Cutting planes from counting electrons and coupling spins: 8 electrons in 6 orbitals of the triplet [CH2]OC1=[C]O1 with its H6–C1–O2–C3 dihedral at 150°

The triplet C₃H₂O₂ (SMILES [CH2]OC1=[C]O1, with its heavy atoms numbered from the left), turned about its C1–O2 bond so that the dihedral H6–C1–O2–C3 is 150° (from 0°). Bond lengths in Å: C1–O2, C3–C4 1.36; C4–O5 1.53; C3–O5 1.33. We keep 8 electrons in 6 localized ROHF/6-31G orbitals of the triplet, and freeze the other 28. Filled in the mean field: 1 = σ(C1–O2), 2 = p(O2), 3 = π(C3–O5). Half filled: 4 = p(C3) + p(C4) − p(O5), 5 = p(C1). Empty: 6 = σ*(C1–O2).

H = Σ h_pq E_pq + ½ Σ (pq|rs)(E_pq E_rs − δ_qr E_ps), where E_pq = a_p†a_q + b_p†b_q, and a and b annihilate up and down electrons. Our bounds are for this finite model, defined by these rounded integrals, with h_pq = h_qp, (pq|rs) = (qp|rs) = (rs|pq) and all others zero. Repulsion integrals under 5 were replaced by their mean field. All energies are in millihartree.
h11 = −4294, h22 = −3620, h33 = −2690, h44 = −2251, h55 = −2533, h66 = −2846, h12 = 15, h13 = 1, h15 = −15, h16 = 382, h23 = −57, h24 = 128, h25 = 125, h34 = 63, h35 = 27, h45 = 23, h56 = 10
(11|11) = 842, (11|22) = 628, (11|33) = 226, (11|44) = 227, (11|55) = 458, (11|66) = 700, (22|22) = 690, (22|33) = 249, (22|44) = 257, (22|55) = 347, (22|66) = 526, (33|33) = 549, (33|44) = 447, (33|55) = 188, (33|66) = 207, (44|44) = 434, (44|55) = 179, (44|66) = 207, (55|55) = 550, (55|66) = 504, (66|66) = 670
(12|12) = 62, (15|15) = 17, (16|16) = 172, (23|23) = 7, (24|24) = 21, (25|25) = 29, (26|26) = 23, (34|34) = 131, (56|56) = 34
(11|15) = 5, (11|16) = −114, (11|24) = −66, (11|25) = −23, (11|34) = 15, (11|35) = −10, (11|45) = 9, (22|12) = −5, (22|15) = 5, (22|16) = −151, (22|24) = −68, (22|25) = −72, (22|34) = 26, (22|35) = −7, (22|45) = 10, (33|16) = −17, (33|23) = −11, (33|24) = 40, (33|25) = −17, (33|34) = −118, (33|35) = 14, (33|45) = −15, (33|56) = −5, (44|16) = −25, (44|24) = 27, (44|25) = −21, (44|34) = −27, (44|35) = 9, (44|45) = −7, (55|16) = 77, (55|24) = −22, (55|25) = 48, (55|35) = −13, (55|56) = 5, (66|16) = −24, (66|24) = −51, (66|34) = 10, (66|35) = −12, (66|45) = 8
(12|14) = −13, (12|26) = −26, (12|46) = 7, (12|56) = 21, (14|26) = 6, (15|26) = 9, (15|56) = 20, (16|24) = 25, (16|25) = 53, (16|34) = −9, (16|45) = −5, (23|34) = 23, (24|25) = 9, (24|34) = −10, (24|45) = −5, (25|34) = −6, (26|46) = −5, (34|35) = −11, (34|45) = 7

How far can a lower bound on the energy E of the lowest triplet be raised by linear inequalities that can be derived by hand, with no new matrix conditions? The variational 2-RDM (two-electron reduced density matrix) lower bound, or bootstrap, is a semidefinite program. Its unknowns are the one- and two-body moments (expectation values), and it minimizes ⟨H⟩ under conditions that the true state meets. The moments that it finds, the minimizer, need not be those of any state. They can be taken real, and averaged over spin rotations. For an open shell, averaging over rotations makes the program smaller but the bound weaker. We start with the sum rules ⟨N⟩ = 8, ⟨E_pq N⟩ = 8⟨E_pq⟩ and ⟨S²⟩ = 2, and with ⟨O†O⟩ ≥ 0 for every O that removes two electrons (the P condition), adds two (Q) or moves one (G). At each step we try several further conditions, and keep the cheapest that gains at least nine tenths as much as the best.

For orbital 1, say, α1 = a1†a1, β1 = b1†b1, α1′ = 1 − α1, n1 = E11, m1 = 2 − n1, q1 = n1 − 1, S1 is its spin, and s1 and d1 project on single and double occupation. A configuration lists the number of electrons in each orbital. The upper bound comes from a truncated configuration-interaction (CI) trial state, here CI in the configurations 222110, 022112, 112121, 122111, 212120, 112211, 202112 and 221120, at −15824.447. Its main configurations, with their weights rounded down, are 222110 99.1%, 022112 0.51%, 112121 0.14%, 122111 0.07%, 212120 0.04%, 112211 0.02%. We build several such states with the help of full CI, which is affordable here, and pick one with a small error. Full CI also guides the search, by showing how much is left to gain. Numbers are computed in floating point unless they are called proved. Proved bounds are rounded outwards. Unproved energies and gains can be off by 1 in their last digit, as we round them so that they add up. Working uses the printed numbers, an expectation value given without working uses the unrounded moments, and a 0 may be a small number rounded.

Step 1. P, Q and G give −15826.477, which leaves a gap of 2.030. We show a few of the moments, rounded, in units of 10⁻⁵. We mostly pick ones that differ a lot from the trial state's, or that a test below depends on.
moment | meaning | trial state | minimizer
d6 | σ*(C1–O2) doubly occupied | 527 | 738
m1n6 | holes in σ(C1–O2) times electrons in σ*(C1–O2) | 2292 | 2744
S1·S4 | spin correlation of σ(C1–O2) and orbital 4 | −2 | 135
S2·S6 | spin correlation of p(O2) and σ*(C1–O2) | 28 | 31
S3·S6 | spin correlation of π(C3–O5) and σ*(C1–O2) | 0 | −6
S4·S6 | spin correlation of orbital 4 and σ*(C1–O2) | 26 | 146
E61 | an electron from σ(C1–O2) to σ*(C1–O2) | 855 | 858
Against the trial state, the minimizer changes the terms of H that move no electrons by +2.53. Among the others, it saves most on moving an electron from σ(C1–O2) to σ*(C1–O2) (−1.56), then a pair from σ(C1–O2) to σ*(C1–O2) (−0.92), then two electrons from σ(C1–O2) and p(O2) to p(C1) and σ*(C1–O2) (−0.87).

To find the numbered tests, we scan thousands of simple inequalities at the minimizer, and pick a few that it breaks, favouring short ones with a large estimated gain. For contrast, we sometimes add one that it meets.

(1) The spin of σ*(C1–O2) can't pair fully with σ(C1–O2) and π(C3–O5) at once. They have spin j ≤ 1, and its product with a spin ½ is at least −(j + 1)/2. So S6·(S1 + S3) ≥ −s6.
⟨s6 + S1·S6 + S3·S6⟩ = 54 + (−90) + (−6) = −42, which is impossible. The trial state gives 134. Mixing in 42/176 ≈ 24% of the trial state would repair it, so alone it can close at most that much of the gap.

(2) W = S1·S6 − S2·S6 vanishes unless σ*(C1–O2) has an unpaired electron. If only orbital 1 has one too, W ≥ −¾, and if only 2 has, W ≥ −¼. If both have, W is 0 in the quartet and ±½√3 in the doublets. So, rounding down, W ≥ −⅞ s6.
⟨⅞ s6 + S1·S6 − S2·S6⟩ = ⅞(54) + (−90) − 31 ≈ −74, which is impossible. The trial state gives 77. So alone it can close at most 74/151 ≈ 49% of the gap.

(3) X = α1′ + β1′ − α6 takes integer values, so X(X − 1) ≥ 0.
⟨½X(X − 1)⟩ = ⟨α6 + α1′β1′ − α1′α6 − β1′α6⟩ = 765 + 553 − 716 − 656 = −54, which is impossible. The trial state gives 13.7. So alone it can close at most 54/67.7 ≈ 80% of the gap.

A condition's cost is its number of Lagrange multipliers: one for an equation or inequality, and r(r + 1)/2 for each spin block with r rows, which makes 2034 for P, Q and G. Its gain is the rise in the bound when we add it and solve again.
condition | cost | gain
(1) alone | 1 | 0.025
(2) alone | 1 | 0.064
(3) alone | 1 | 0.082
(1), (2) and (3) | 3 | 0.094
(3) for every choice of orbitals | 30 | 0.169
(1) for every choice of orbitals | 60 | 0.025
(2) for every choice of orbitals | 120 | 0.073
We keep (3) for every choice of orbitals, and the gap falls to 1.861.

Step 2. The unit is now 10⁻⁴.
moment | meaning | trial state | minimizer
m1n6 | holes in σ(C1–O2) times electrons in σ*(C1–O2) | 229 | 269
q4n6 | excess electrons in orbital 4 times electrons in σ*(C1–O2) | 3 | 30
S1·S4 | spin correlation of σ(C1–O2) and orbital 4 | 0 | 19
S4·S6 | spin correlation of orbital 4 and σ*(C1–O2) | 3 | 17
E61 | an electron from σ(C1–O2) to σ*(C1–O2) | 85 | 88

(4) X = α1′ + α4 − α6 takes integer values, so X(X − 1) ≥ 0.
⟨½X(X − 1)⟩ = ⟨α6 + α1′α4 − α1′α6 − α4α6⟩ = 75 + 34 − 70 − 51 = −12, which is impossible. The trial state gives 2.4. So alone it can close at most 12/14.4 ≈ 83% of the gap.

(5) The spin of orbital 4 can couple to σ*(C1–O2) only while that holds one electron, and S4·S6 is −¾ in a singlet and ¼ in a triplet. So S4·S6 ≤ ¼ s6.
⟨¼ s6 − S4·S6⟩ = ¼(9) − 17 = −14.75, which is impossible. The trial state gives 3.4. So alone it can close at most 14.75/18.15 ≈ 81% of the gap.

(6) While orbital 4 holds one electron, the other orbitals have spin ½ or 3/2, to make 1 in all. Then S4·S = ½(S² + S4² − (S − S4)²) is 1 or −½. So S4·S ≤ s4.
⟨S4·S⟩ = ⟨¾ s4 + S1·S4 + S2·S4 + S3·S4 + S4·S5 + S4·S6⟩ = ¾(9988) + 19 + 4 + 0 + 2470 + 17 = 10001
⟨s4 − S4·S⟩ = 9988 − 10001 = −13, which is impossible. The trial state gives 0.

A triangle inequality says that the probabilities of an occupation pattern on three spin orbitals and of its opposite have a nonnegative sum.
condition | cost | gain
(4) alone | 1 | 0.088
(5) alone | 1 | 0.029
(6) alone | 1 | 0.027
(2) alone | 1 | 0.013
(4), (5) and (6) | 3 | 0.091
(6) for every choice of orbitals | 6 | 0.043
(5) for every choice of orbitals | 30 | 0.073
(4) for every choice of orbitals | 60 | 0.088
(2) for every choice of orbitals | 120 | 0.056
all triangle inequalities | 440 | 0.107
We keep all triangle inequalities, and the gap falls to 1.754.

Step 3. The unit is now 10⁻⁵.
moment | meaning | trial state | minimizer
q4n6 | excess electrons in orbital 4 times electrons in σ*(C1–O2) | 25 | 205
S1·S5 | spin correlation of σ(C1–O2) and p(C1) | −51 | 34
S4·S6 | spin correlation of orbital 4 and σ*(C1–O2) | 26 | 92
E61 | an electron from σ(C1–O2) to σ*(C1–O2) | 855 | 888
E65² | a pair from p(C1) to σ*(C1–O2) | 0 | −263

(7) X = α4 + β4 − α3′ − β3′ − α6 takes integer values, so X(X − 1) ≥ 0.
⟨½X(X − 1)⟩ = ⟨α3′ + β3′ + α6 + α3′β3′ − α3′α4 − β3′α4 − α3′β4 − β3′β4 + α3′α6 + β3′α6 + α4β4 − α4α6 − β4α6⟩ = 26 + 26 + 755 + 0 − 22 − 24 − 24 − 22 + 2 + 3 + 103 − 460 − 398 = −35, which is impossible. The trial state gives 12.6. So alone it can close at most 35/47.6 ≈ 74% of the gap.

(8) Let T = S1 + S3 + S6, the spin of σ(C1–O2), π(C3–O5) and σ*(C1–O2), and X = s1 − s3 − s6. If just 1 is singly occupied, X = 1 and a spin is left over, so T² ≥ ¾. Otherwise X ≤ 0. So T² ≥ ¾X.
⟨T² − ¾X⟩ = ⟨(3/2) s3 + (3/2) s6 + 2 S1·S3 + 2 S1·S6 + 2 S3·S6⟩ = (3/2)(52) + (3/2)(123) + 2(0) + 2(−86) + 2(1) = 92.5, so it holds. The trial state gives 159.

(9) An orbital that is empty or doubly occupied acts as a spin ½ (Anderson's pseudospin), which adding a pair flips. W = ¼[(n5 − 1)(n6 − 1) − (E56² + E65²)] is a product of the pseudospins of p(C1) and σ*(C1–O2). It is ¼ or −¾ if neither is singly occupied, and otherwise 0. So W ≤ ¼(1 − s5).
⟨¼(1 − s5) − W⟩ = ⟨¼ + ¼ q5 − ¼ s5 − ¼ q5n6 + ½ E65²⟩ = 25000 + ¼(180) − ¼(99787) − ¼(−33) + ½(−263) = −25, which is impossible. The trial state gives 64. So alone it can close at most 25/89 ≈ 28% of the gap.

condition | cost | gain
(7) alone | 1 | 0.026
(9) alone | 1 | 0.007
(4), (5) and (6) | 3 | 0.001
(9) for every choice of orbitals | 30 | 0.008
(7) for every choice of orbitals | 60 | 0.026
(8) for every choice of orbitals | 60 | 0.000
(4) for every choice of orbitals | 60 | 0.000
The last addition has cut the gain of (4), (5) and (6) from 0.091 to 0.001. We keep (7) alone, and the gap falls to 1.728.

In one more step we solve with 4 conditions, but the one that we would keep narrows the gap by under 1%. We stop without it.

Erdahl's T1 condition is ⟨O†O + OO†⟩ ≥ 0 for any sum O of products of three annihilators. The three-body terms cancel. T2 is like T1, but for products of a creator followed by two annihilators. T2′ extends T2 by letting each of its two squares add its own single annihilators, on any of the same orbitals, to O.
These three additions cost 471, and close 15% of the gap. Leaving out each addition in turn would lose 0.000, 0.099 and 0.026. So (3) for every choice of orbitals could now be dropped. For comparison, P, Q and G would leave 0.861 with all of T1 at a cost of 2695, or 0.280 with all of T2′ at a cost of 30201. On top of all of T2′, our inequalities would add next to nothing.

For the member of the multiplet with Sz = S, which S₊ annihilates, instead of the average over rotations, P, Q and G alone would cost 5772 and leave an energy gap of 0.351.

For the conditions that we kept, the Lagrange multipliers write H as a constant plus terms with nonnegative expectation values (a sum-of-squares certificate, too long to print). Rounding them and the trial state, checking in exact arithmetic and rounding the result outwards proves −15826.176 ≤ E ≤ −15824.447.
Evaluating the certificate in the trial state shows where the remaining gap is, rounded so as to add up: 0.052 in P, 0.479 in Q, 1.072 in G, 0.041 in (3) for every choice of orbitals, 0.069 in all triangle inequalities and 0.015 in (7). Full CI gives −15824.714, so 0.267 of the gap is the trial state's own error.